Where Temple's bound loses for ¹Σ⁺, ³Σ⁺ and ³Π in BHeH⁶⁺ (line with spacings R and 3R/2, R = 1 bohr)

Two electrons move in the continuum around fixed nuclei: H, B and He lie on a line in that order, with spacings R and 3R/2, where R = 1. In atomic units Ĥ = h₁ + h₂ + 1/r₁₂, with h = −∇²/2 − 1/r_H − 5/r_B − 2/r_He. Energies omit the nuclear repulsion, 5/1 + 10/1.5 + 2/2.5 ≈ 12.467. The point group is C∞v, of whose rotations about the z axis only multiples of 45° are used to sort the states. In each of the sectors ¹Σ⁺ (totally symmetric), ³Σ⁺ and ³Π (transforming like x), the levels are E₀ ≤ E₁ ≤ …, with each multiplet counted once. How is a trial function's residual spread over kinetic energy, and what does weighting it gain?

Bounds are rounded outwards (lower ones and ρ down, upper ones up), and gaps and percentages come from the printed numbers. Gaps, w and w·m are rounded up, and shares of ‖r‖² down.

Certified lower bounds on the levels of h include −14.843 (1σ), −6.166 (2σ), −5.483 (3σ), −5.155 (1π), −4.268 (4σ), −3.260 (2π) and −2.707 (3π). Their sums bound the levels of Ĥ, as the repulsion is positive. Bazley's projection, 1/r₁₂ ≥ (Q r₁₂ Q)⁻¹ with Q spanned by the pairs of 44 orbitals, restores part of it:

sector | some low configurations without repulsion | Bazley's E₀ ≥ | Bazley's E₁ ≥
¹Σ⁺ | (1σ)² −29.686, 1σ 2σ −21.009, 1σ 3σ −20.326 | −26.954 | −20.068
³Σ⁺ | 1σ 2σ −21.009, 1σ 3σ −20.326, 1σ 4σ −19.111 | −20.122 | −19.298
³Π | 1σ 1π −19.998, 1σ 2π −18.103, 1σ 3π −17.550 | −18.878 | −17.435

For a normalized ψ of K symmetrized correlated Gaussians, λ = ⟨Ĥ⟩ is an upper bound and r = (Ĥ − λ)ψ is the residual. If λ < ρ ≤ E₁, then (Ĥ − E₀)(Ĥ − ρ) ≥ 0, which gives Temple's E₀ ≥ λ − ‖r‖²/(ρ − λ). Even with half its kinetic energy, h is certified to stay above −30. So with T the electrons' kinetic energy and any s > 0, Ĥ + c ≥ (T + s)/2 for c = 60 + s/2. Dividing the product by Ĥ + c discounts the residual's short wavelengths, and gives the weighted bound E₀ ≥ λ − μ(ρ + c)/(ρ − λ) for a certified μ ≥ 2⟨r|(T + s)⁻¹|r⟩. Both norms are rounded up far enough to cover the rounding of λ.

Both norms come from m(t) = ⟨r|exp(−tT)|r⟩, in which kinetic energies above about 1/t are damped: ‖r‖² = m(0), and μ must be at least 2∫exp(−st)m(t)dt over t > 0. That integrand is convex, so trapezoids overestimate it, and any μ ≥ Σ w·m will do. The weight w is exp(−st) times the lengths of the intervals beside t, with 2/s for the unbounded one. Each sector's first table has m for several bases, and that sum for the largest, all rounded up. Its second compares some smaller bases' gaps with their error, estimated by the height δ of their λ above the best one.

¹Σ⁺ has ρ = −20.068, s = 20 and c = 70:

t | m, K = 8 | m, K = 32 | m, K = 128 | w | w·m
0 | 97.6 | 16.5 | 3.23 | 5.00×10⁻⁸ | 1.62×10⁻⁷
5×10⁻⁸ | not computed | not computed | 0.798 | 2.00×10⁻⁷ | 1.60×10⁻⁷
2×10⁻⁷ | not computed | not computed | 0.198 | 9.50×10⁻⁷ | 1.89×10⁻⁷
1×10⁻⁶ | not computed | not computed | 0.0375 | 4.80×10⁻⁶ | 1.80×10⁻⁷
5×10⁻⁶ | not computed | 1.39 | 0.0105 | 1.90×10⁻⁵ | 2.00×10⁻⁷
2×10⁻⁵ | 44.0 | 0.487 | 0.00376 | 9.50×10⁻⁵ | 3.58×10⁻⁷
0.0001 | 15.1 | 0.164 | 0.00102 | 0.000480 | 4.90×10⁻⁷
0.0005 | 3.21 | 0.0460 | 0.000257 | 0.00189 | 4.86×10⁻⁷
0.002 | 0.889 | 0.0153 | 7.38×10⁻⁵ | 0.00913 | 6.74×10⁻⁷
0.01 | 0.165 | 0.00434 | 1.33×10⁻⁵ | 0.0393 | 5.23×10⁻⁷
0.05 | 0.0381 | 0.000641 | 1.51×10⁻⁶ | 0.0516 | 7.80×10⁻⁸

The sum is at most 3.50×10⁻⁶. With μ = 3.50×10⁻⁶ and λ = −26.7009682 the gap is 3.50×10⁻⁶·49.932/6.6329682 ≤ 0.0000264, against Temple's 3.23/6.6329682 ≤ 0.487. So E₀ ∈ [−26.7009946, −26.7009682].

K | λ | δ | ‖r‖² | μ | Temple gap/δ | weighted gap/δ
2 | −26.171 | 0.530 | 299 | 1.10 | 92 | 17
4 | −26.579 | 0.122 | 187 | 0.263 | 235 | 17
8 | −26.683 | 0.0180 | 97.6 | 0.0362 | 820 | 15
16 | −26.6981 | 0.00287 | 45.8 | 0.00640 | 2407 | 17
32 | −26.70067 | 0.000298 | 16.5 | 0.000665 | 8348 | 17

³Σ⁺ has ρ = −19.298, s = 20 and c = 70:

t | m, K = 16 | m, K = 64 | m, K = 256 | w | w·m
0 | 61.4 | 12.3 | 2.29 | 2.00×10⁻⁷ | 4.58×10⁻⁷
2×10⁻⁷ | not computed | not computed | 0.242 | 1.00×10⁻⁶ | 2.42×10⁻⁷
1×10⁻⁶ | not computed | not computed | 0.0472 | 4.80×10⁻⁶ | 2.27×10⁻⁷
5×10⁻⁶ | not computed | 1.86 | 0.0132 | 1.90×10⁻⁵ | 2.51×10⁻⁷
2×10⁻⁵ | not computed | 0.683 | 0.00581 | 9.50×10⁻⁵ | 5.52×10⁻⁷
0.0001 | 12.6 | 0.191 | 0.00219 | 0.000480 | 1.06×10⁻⁶
0.0005 | 4.16 | 0.0534 | 0.000758 | 0.00189 | 1.44×10⁻⁶
0.002 | 1.32 | 0.0176 | 0.000253 | 0.00913 | 2.31×10⁻⁶
0.01 | 0.233 | 0.00411 | 5.41×10⁻⁵ | 0.0393 | 2.13×10⁻⁶
0.05 | 0.0424 | 0.000650 | 6.41×10⁻⁶ | 0.0516 | 3.31×10⁻⁷

The sum is at most 9.01×10⁻⁶. With μ = 9.01×10⁻⁶ and λ = −20.108159 the gap is 9.01×10⁻⁶·50.702/0.810159 ≤ 0.000564, against Temple's 2.29/0.810159 ≤ 2.83. So E₀ ∈ [−20.108723, −20.108159].

K | λ | δ | ‖r‖² | μ | Temple gap/δ | weighted gap/δ
2 | −19.449 | 0.659 | 187 | 0.900 | 1879 | 459
4 | −19.882 | 0.226 | 133 | 0.279 | 1008 | 107
8 | −20.017 | 0.0912 | 87.2 | 0.0951 | 1330 | 74
16 | −20.086 | 0.0222 | 61.4 | 0.0436 | 3510 | 126

³Π has ρ = −17.435, s = 20 and c = 70 (its Gaussians also reach ³Φ, which Bazley's bound puts above −16.393):

t | m, K = 16 | m, K = 64 | m, K = 256 | w | w·m
0 | 32.1 | 7.11 | 2.84 | 1.00×10⁻⁶ | 2.84×10⁻⁶
1×10⁻⁶ | not computed | not computed | 0.0659 | 5.00×10⁻⁶ | 3.30×10⁻⁷
5×10⁻⁶ | not computed | 0.430 | 0.0199 | 1.90×10⁻⁵ | 3.79×10⁻⁷
2×10⁻⁵ | 7.74 | 0.182 | 0.00882 | 9.50×10⁻⁵ | 8.38×10⁻⁷
0.0001 | 2.31 | 0.0619 | 0.00379 | 0.000480 | 1.82×10⁻⁶
0.0005 | 0.744 | 0.0207 | 0.00144 | 0.00189 | 2.73×10⁻⁶
0.002 | 0.253 | 0.00725 | 0.000584 | 0.00913 | 5.34×10⁻⁶
0.01 | 0.0714 | 0.00174 | 0.000165 | 0.0393 | 6.49×10⁻⁶
0.05 | 0.0203 | 0.000237 | 2.91×10⁻⁵ | 0.0516 | 1.51×10⁻⁶

The sum is at most 2.23×10⁻⁵. With μ = 2.23×10⁻⁵ and λ = −18.856827 the gap is 2.23×10⁻⁵·52.565/1.421827 ≤ 0.000825, against Temple's 2.84/1.421827 ≤ 2.00. So E₀ ∈ [−18.857652, −18.856827].

K | λ | δ | ‖r‖² | μ | Temple gap/δ | weighted gap/δ
2 | −18.331 | 0.526 | 175 | 0.793 | 371 | 88
4 | −18.716 | 0.141 | 127 | 0.226 | 703 | 66
8 | −18.823 | 0.0338 | 66.7 | 0.0381 | 1422 | 43

At most 2.72 m(t) of ‖r‖² can lie at kinetic energies T < 1/t, so the rest lies higher. That share is shown for the largest basis, using a lower bound on its ‖r‖². The table also gives the factors by which the error and the two norms fall as K grows, and the enclosure's width relative to the ionization energy (the ion's ground energy, from a separate trial function, less this level's upper bound: −14.834 + 26.700 = 11.866 for ¹Σ⁺, −14.834 + 20.108 = 5.274 for ³Σ⁺, −14.834 + 18.856 = 4.022 for ³Π).

sector | share of ‖r‖² | K | δ falls by | μ by | ‖r‖² by | width | seconds for the largest basis
¹Σ⁺ | 1 − 2.72·0.198/3.22 ≥ 83% at T > 5000000 | 8 → 32 | 60 | 54 | 5.9 | 0.00022% | 6.2
³Σ⁺ | 1 − 2.72·0.242/2.28 ≥ 71% at T > 5000000 | 4 → 16 | 10 | 6.4 | 2.2 | 0.011% | 20
³Π | 1 − 2.72·0.0659/2.82 ≥ 93% at T > 1000000 | 2 → 8 | 16 | 21 | 2.6 | 0.021% | 35